The mixture A₂B in a two-dimensional trap, with Gaussian forces

Two bosons A of mass 1 and one particle B of mass 6 move in ℝ², each with p²/2m + ½mx² (ħ = ω = 1). A pair at distance r has V = 0.5 exp(−r²) for AA and V = 0.5 exp(−r²) for AB. E is the ground-state energy.

Bounds, including those on the pairs' levels, are rounded outwards (lower ones down, upper ones up). The gap and percentages come from the printed numbers.

The total mass is 2 + 6 = 8. Post's identity makes H − 1 a sum of pair terms ½wp² + ½kr² + V, with k = mm′/8 and w = (m + m′)²/(8mm′). Bazley's projection certifies their levels.
pair | number | k | w | √(wk) | first order | level ≥
AA | 1 | 1/8 | 1/2 | 0.2500 | 0.2500 + 0.1667 | 0.3852
AB | 2 | 3/4 | 49/48 | 0.8750 | 0.8750 + 0.2308 | 1.0950
So E ≥ 1 + 0.3852 + 2 × 1.0950 = 3.5752.

The internal kinetic energy of A₂ can be reshared, since any normalized mix of pᵢ − P/N, pⱼ − P′/N′ and two species' relative momentum is conjugate to r, with P and P′ their total momenta. A share s from N bosons of total mass M gives like pairs w = 4s/M, and n unlike pairs √w = Σ√(s(N − 1)²/Mn) + √((M + M′)²/8MM′n). A gives 0.18 (was 1/4) to AA and 0.82 (was 3/4) to AB (0.16 s to optimize).
pair | w, rounded down | √(wk) | first order | level ≥
AA | 0.18 × 2 ≥ 0.36000 | 0.2121 | 0.2121 + 0.1854 | 0.3576
AB | [√(0.82 × 1/4) + √(1/3)]² ≥ 1.0611 | 0.8921 | 0.8921 + 0.2284 | 1.1099
Now E ≥ 1 + 0.3576 + 2 × 1.1099 = 3.5774.

From above take exp(−½Σar²), with a = 0.077 for AA and 0.66 for AB. A pair has ⟨r²⟩ = R and ⟨exp(−r²)⟩ = (1 + R)^(−1), where R is its resistance in a network of conductances a. Modes within A have stiffness 2 × 0.077 + 1 × 0.66 = 0.814. Energies are rounded up.
pair | R | (1/2)a(1/m + 1/m′) | (1/2)kR | ⟨V⟩ | all such pairs
AA | 2/0.814 ≈ 2.457 | 0.07700 | 0.15357 | 0.14464 | 0.37521
AB | (1/2)/0.814 + 1/1.320 ≈ 1.37183 | 0.38500 | 0.51444 | 0.21081 | 2.22050
With the centre of mass, E ≤ 3.5958.

So 3.5774 ≤ E ≤ 3.5958. The gap 0.0184 is 3.3% of the trial state's Σ|⟨V⟩| = 0.566, and resharing closed 11% of Post's. Gaussians of the unrounded widths overshoot the reshared levels by totals of 0.0139 for AA and 0.0042 for AB, leaving 0.0003 for the trial state's extra kinetic energy and rounding.

Changing only AB gives:
V for AB | A's share to AB | Post | reshared | upper
−0.5 exp(−r²) | 0.89 | 2.653 | 2.670 | 2.696
0.25 exp(−r²) | 0.84 | 3.360 | 3.365 | 3.382
exp(−r²) | 0.77 | 3.971 | 3.971 | 4.003